Weighted clusters for the spin-1 Heisenberg model in a field on the breathing kagome lattice, J = (1, 0.5), h = 2

Spins 1 sit on the infinite breathing kagome lattice. Its 2D cell has three sites (A1 to A3), and A2(1,−1) is A2 shifted by (1,−1) cells. Each cell's six bonds form two symmetry classes:
class 1, J₁ = 1: A1–A2, A1–A3, A2–A3 (making triangles)
class 2, J₂ = 0.5: A1–A2(1,−1), A1–A3(0,−1), A2–A3(−1,0) (making triangles)
H = Σ J Sᵢ·Sⱼ − h Σ Sᶻᵢ counts each bond once, with h = 2 and ħ = 1. Bound the ground-state energy per site, e.

Bounds are rounded outwards (lower ones down, upper ones up). Unless stated otherwise, gaps and percentages come from the printed numbers.

Let c₁, c₂ be the means of ⟨S·S⟩ over each class and m that of ⟨Sᶻ⟩ over the sites. Then e = c₁ + 0.5 c₂ − 2m. Let each bond take the field (2/3)|J| from each end. One bond has S·S = −2, −1, 1 at total spin 0, 1, 2, and its lowest levels there are −2, −5/3, −1/3 in class 1; −1, −5/6, −1/6 in class 2. Term by term, e ≥ −2 − 1 = −3.0000.

Any state bounds e from above. These repeat a unit along the given cell vectors, perhaps with commuting or disjoint gates on top, so that interval arithmetic can evaluate them on the infinite lattice.
optimized unit | repeated by | e ≤
three unentangled spins | (1,0) (0,1) | −1.1944
three spins with 6 commuting gates exp(−iθSᶻSᶻ), one a bond, in local axes | (1,0) (0,1) | −1.3993
two 9-site clusters | (3,−3) (1,1) | −1.4252
two 9-site clusters joined by six 3-site gates | (3,−3) (1,1) | −1.4579

For Anderson's cluster bound, spread one cell's total couplings, 3 for c₁, 1.5 for c₂ and −6 for m, over the matching terms in a cluster, to make an operator W. Averaged over its symmetry copies, ⟨W⟩ = 3e in the ground state, so e ≥ λ/3 for its lowest eigenvalue λ. The weights can be tuned, and other terms added with weights that cancel over equivalent places, since neither changes that average. These are five of 35 clusters tried with tuned weights, each the best trade-off of bound and simplicity in its size range, except III, picked as a weaker contrast:
I, A1 with its four neighbours: A1, A2, A3, A3(0,−1), A2(1,−1)
II, a class-2 triangle with three of its six neighbours: A1, A3(0,−1), A2(1,−1), A2, A3, A1(0,−1)
III, a hexagon: A1, A2, A3(−1,0), A1(−1,0), A2(0,−1), A3(0,−1)
IV, A1 with two of its four neighbours and four further sites: A1, A3(0,−1), A2(1,−1), A2(0,−1), A3(1,−1), A1(0,−1), A1(1,−1)
V, a class-2 triangle with its six neighbours: A1, A3(0,−1), A2(1,−1), A2, A3, A1(0,−1), A2(0,−1), A1(1,−1), A3(1,−1)

The table has certified lower bounds on e, with the number of free weights in brackets. The gap is from a row's best bound to the best trial state's energy, relative to that energy's magnitude, 1.4579.
cluster | sites | bonds by class | equal weights | tuned weights | added one- and two-site terms | added three-site terms | gap | seconds
I | 5 | 3+3 | −1.9771 | −1.5938 (4) | −1.5678 (16) | −1.5664 (24) | 7.4% | 1
II | 6 | 4+3 | −1.9427 | −1.5898 (10) | −1.5633 (63) | −1.5547 (195) | 6.6% | 17
III | 6 | 3+3 | −2.3795 | none free | none free | none free | 63% | 0.2
IV | 7 | 6+3 | −1.7723 | −1.5456 (6) | −1.5316 (35) | −1.5241 (103) | 4.5% | 12
V | 9 | 9+3 | −1.6732 | −1.5260 (2) | −1.5151 (8) | not run | 3.9% | 23
On V, tuned weights close 68% of the gap from −1.6732 and added one- and two-site terms 5.1%. The 5 sites of I beat the 6 of III by 0.8131.

Number the sites of V from 1 to 9. Each row's terms share its weight evenly.
for | terms | equal weight | mean in a ground state of that W | tuned weight
c₁ | 1–4, 1–5, 2–6, 2–7, 3–8, 3–9 | 2 | −0.396 | 2.256
c₁ | 4–5, 6–7, 8–9 | 1 | 0.333 | 0.744
c₂ | 1–2, 1–3, 2–3 | 1.5 | −0.818 | 1.5
m | 1, 2, 3 | −2 | 0.109 | −3.474
m | 4, 5, 6, 7, 8, 9 | −4 | 0.779 | −2.526
Equal weights let m be 0.109 on site 1 but 0.779 on the equivalent site 4. Tuning gives these two terms the weights −1.2 and −0.42, and both means become 0.346 in a mixture of the tuned W's lowest states. For total Sᶻ = 2, 3, 4, 5, 6, W's lowest levels are −4.4528, −4.5779, −4.5782, −4.4080, −4.1581, and no other sector goes below the least of them. With these rounded weights, interval Cholesky factorization proves W ≥ −4.5783, so e ≥ −1.5261. The table's −1.5260 comes from a separate certificate, with the weights tuned to seven decimals.

That optimum still tells apart operators that the lattice makes equivalent. Added terms equalize the sets (a), (b) and (c) in turn, each the best of up to four tried, using four of the six further free weights.
set | added terms | mean just before its turn | weight
(a) | (Sᶻ₁)²(Sᶻ₄)², (Sᶻ₁)²(Sᶻ₅)², (Sᶻ₃)²(Sᶻ₉)², (Sᶻ₂)²(Sᶻ₆)², (Sᶻ₂)²(Sᶻ₇)², (Sᶻ₃)²(Sᶻ₈)² | 0.595 | −1
(a) | (Sᶻ₄)²(Sᶻ₅)², (Sᶻ₆)²(Sᶻ₇)², (Sᶻ₈)²(Sᶻ₉)² | 0.649 | 1
(b) | Sᶻ₁(Sᶻ₄)², Sᶻ₁(Sᶻ₅)², Sᶻ₂(Sᶻ₆)², Sᶻ₂(Sᶻ₇)², Sᶻ₃(Sᶻ₈)², Sᶻ₃(Sᶻ₉)² | 0.206 | 0.2
(b) | (Sᶻ₁)²Sᶻ₄, (Sᶻ₁)²Sᶻ₅, (Sᶻ₂)²Sᶻ₆, (Sᶻ₂)²Sᶻ₇, (Sᶻ₃)²Sᶻ₈, (Sᶻ₃)²Sᶻ₉ | 0.220 | 0.3
(b) | Sᶻ₄(Sᶻ₅)², (Sᶻ₄)²Sᶻ₅, Sᶻ₆(Sᶻ₇)², (Sᶻ₆)²Sᶻ₇, Sᶻ₈(Sᶻ₉)², (Sᶻ₈)²Sᶻ₉ | 0.196 | −0.5
(c) | (Sᶻ₁)², (Sᶻ₂)², (Sᶻ₃)² | 0.751 | 0.3
(c) | (Sᶻ₄)², (Sᶻ₅)², (Sᶻ₆)², (Sᶻ₇)², (Sᶻ₈)², (Sᶻ₉)² | 0.743 | −0.3
The five earlier weights are now 2.2, 0.8, 1.5, −3.5, −2.5. With this rounding, W ≥ −4.5483, so e ≥ −1.5161, a gain of 0.01. With unrounded weights, the three steps bring 69%, 27% and 4% of the gain. The table's −1.5151 comes from a separate certificate, with all eight free weights tuned to seven decimals.

The best lower bound is the table's entry for V with added one- and two-site terms, whose certificate isn't printed. So −1.5151 ≤ e ≤ −1.4579, which is 0.2635 to 0.3207 below the unentangled state's −1.1944. Diagonalizing 9 sites with periods (1,1) (1,−2) gives an uncertified −1.4854.
uncertified mean | optimum of cluster V | best trial state | difference × coefficient in e
c₁ | −0.6065 | −0.5967 | 0.0098
c₂ | −0.4934 | −0.3891 | 0.0522
m | 0.3310 | 0.3333 | −0.0046
The last column adds up to 0.0574, which differs from cluster V's gap of 0.0572 owing to rounding.

Retuning cluster IV, without added terms, at other values of h gives these bounds, beside its uncertified means:
h | e ≥ | c₁ | c₂ | m
0.5 | −1.2263 | −0.88 | −0.64 | 0.04
1 | −1.2719 | −0.79 | −0.67 | 0.15
1.5 | −1.3774 | −0.65 | −0.56 | 0.30
2.5 | −1.7433 | −0.48 | −0.45 | 0.42
3 | −1.9728 | −0.31 | −0.30 | 0.50
4 | −2.6237 | 0.25 | 0.25 | 0.75
Used as a trial state at another h, the original ground state has energy e + (−m)(h − 2), which can't be below that row's bound. Since e ≤ −1.4579, h = 3 gives m ≤ (−1.9728 + 1.4579)/(−1) ≤ 0.515 and h = 1 gives m ≥ (−1.2719 + 1.4579)/1 ≥ 0.186.